The third electron miniband of a nonpolar ZnO/MgZnO superlattice with six layers in 9.3 nm

At zero in-plane momentum, an electron's envelope u(z) has H = −(d/dz) p (d/dz) + V, with p = (38.1/m) meV nm² for a relative mass m. These model layers repeat without end:

layer | material | d (nm) | V (meV) | m
1 | Mg0.3Zn0.7O | 0.5 | 420 | 0.3
2 | ZnO | 2 | 0 | 0.24
3 | Mg0.3Zn0.7O | 1 | 420 | 0.3
4 | ZnO | 2.5 | 0 | 0.24
5 | Mg0.3Zn0.7O | 0.8 | 420 | 0.3
6 | ZnO | 2.5 | 0 | 0.24

Enclose miniband 3 for all Bloch vectors, in meV.

All bounds are rounded outwards (lower ones down, upper ones up). Widths, gaps and percentages come from the printed bounds.

A free (Neumann) cut lets u jump, so it can only lower the levels. A hard (Dirichlet) one forces u = 0, and can only raise them. Neither leaves any dependence on the Bloch vector. Cutting all six interfaces leaves boxes with levels V + p(jπ/d)², from j = 0 if free and j = 1 if hard. Here p ≈ 127.0, 158.75, 127.0, 158.75, 127.0, 158.75 and pπ²/d² ≈ 5014, 391.7, 1253, 250.7, 1958, 250.7. Rounded outwards, the free levels start 0, 0, 0, 250 and the hard ones 251, 251, 392, 1003.

Cutting through the middles of layers 1, 3 and 5 leaves three wells.

between layers | lowest free levels ≥ | lowest hard levels ≤
1 and 3 | 85.5, 403.7 | 202.5, 816.7
3 and 5 | 76.6, 316.4 | 134.2, 540.8
5 and 1 | 63.9, 305.0 | 151.6, 610.3

Sorted, these put miniband 3 in [85.5, 202.5] and miniband 4 above 305.0, which proves a gap between them.

Each level is certified by a count. A layer's solution with end values u and w gives ⟨H − E⟩ = a(u² + w²) − 2buw, where q = √(|E − V|/p), a = pq cot qd and b = pq/sin qd (hyperbolic if E < V). Adding these forms gives an exact Schur complement, a cyclic matrix in which neighbouring interfaces couple by −b (the last by +b if u is antiperiodic). So the levels below E number Σ ⌊qd/π⌋, over layers with E > V, plus that matrix's negative pivots (Wittrick–Williams).

By Floquet theory the bottom of miniband 3 is the third periodic level. At E = 148.8, with p and q unrounded in the later columns:

layer | E − V | q | qd | a | b
1 | −271.2 | 1.4613 | 0.731 | 297.67 | 232.73
2 | 148.8 | 0.9682 | 1.936 | −58.82 | 164.57
3 | −271.2 | 1.4613 | 1.461 | 206.69 | 90.98
4 | 148.8 | 0.9682 | 2.420 | −174.81 | 232.77
5 | −271.2 | 1.4613 | 1.169 | 225.24 | 127.63
6 | 148.8 | 0.9682 | 2.420 | −174.81 | 232.77

From the interface before layer 1, the diagonal is 122.86, 238.85, 147.87, 31.88, 50.43, 50.43 and the corner entry −232.77. These rounded entries have pivots 123, −202, 282, 2.5, −21435, 0.080, of the same signs as the exact ones, so the count is 0 + 2 = 2 and the bottom is above 148.8.

The top of miniband 3 is the third antiperiodic level. At E = 166:

layer | E − V | q | qd | a | b
1 | −254 | 1.4142 | 0.707 | 294.986 | 234.006
2 | 166 | 1.0226 | 2.045 | −83.353 | 182.484
3 | −254 | 1.4142 | 1.414 | 202.170 | 92.816
4 | 166 | 1.0226 | 2.556 | −245.017 | 293.915
5 | −254 | 1.4142 | 1.131 | 221.328 | 129.337
6 | 166 | 1.0226 | 2.556 | −245.017 | 293.915

From the interface before layer 1, the diagonal is 49.969, 211.633, 118.817, −42.847, −23.689, −23.689 and the corner entry 293.915. These rounded entries have pivots 50.0, −884, 156, −97.9, 859, −0.68, of the same signs as the exact ones, so the count is 0 + 3 = 3 and the top is below 166.

Bisecting on the same count gives the levels for each choice of cut:

cut at | bottom ≥ | top ≤ | excess over the last row's width | time
every interface | 0 | 392 | 2183% | –
every barrier | 85.5 | 202.5 | 581% | 0.4 s
middle of layer 1 only | 115.4 | 178.2 | 266% | 84 ms on average
middle of layer 2 only | 141 | 331 | 1007% | –
middle of layer 3 only | 141.0 | 171.5 | 78% | –
middle of layer 4 only | 113 | 331 | 1170% | –
middle of layer 5 only | 145.6 | 167.6 | 28% | –
middle of layer 6 only | 124 | 329 | 1094% | –
no cut | 148.80 | 165.97 | – | 66 ms

The free cut in layer 1 loses about 33 at the bottom. Adding γu² just after it and subtracting γu² just before it changes nothing in the uncut crystal, but makes the bound 141.97 at γ = 240, 148.80 at γ = 480 and 143.61 at γ = 960 meV nm. These γ are chosen from the uncut crystal's edge state, as about half, once and twice its p(du/dz)/u ≈ 478 there.

With no cut, the bottom is also at most 148.81 and the top at least 165.96, so the width lies in [17.15, 17.17]. Miniband 2 ends in [113.47, 113.48], so the gap below lies in [35.32, 35.34]. Miniband 4 starts in [331.69, 331.70], so the gap above lies in [165.72, 165.74].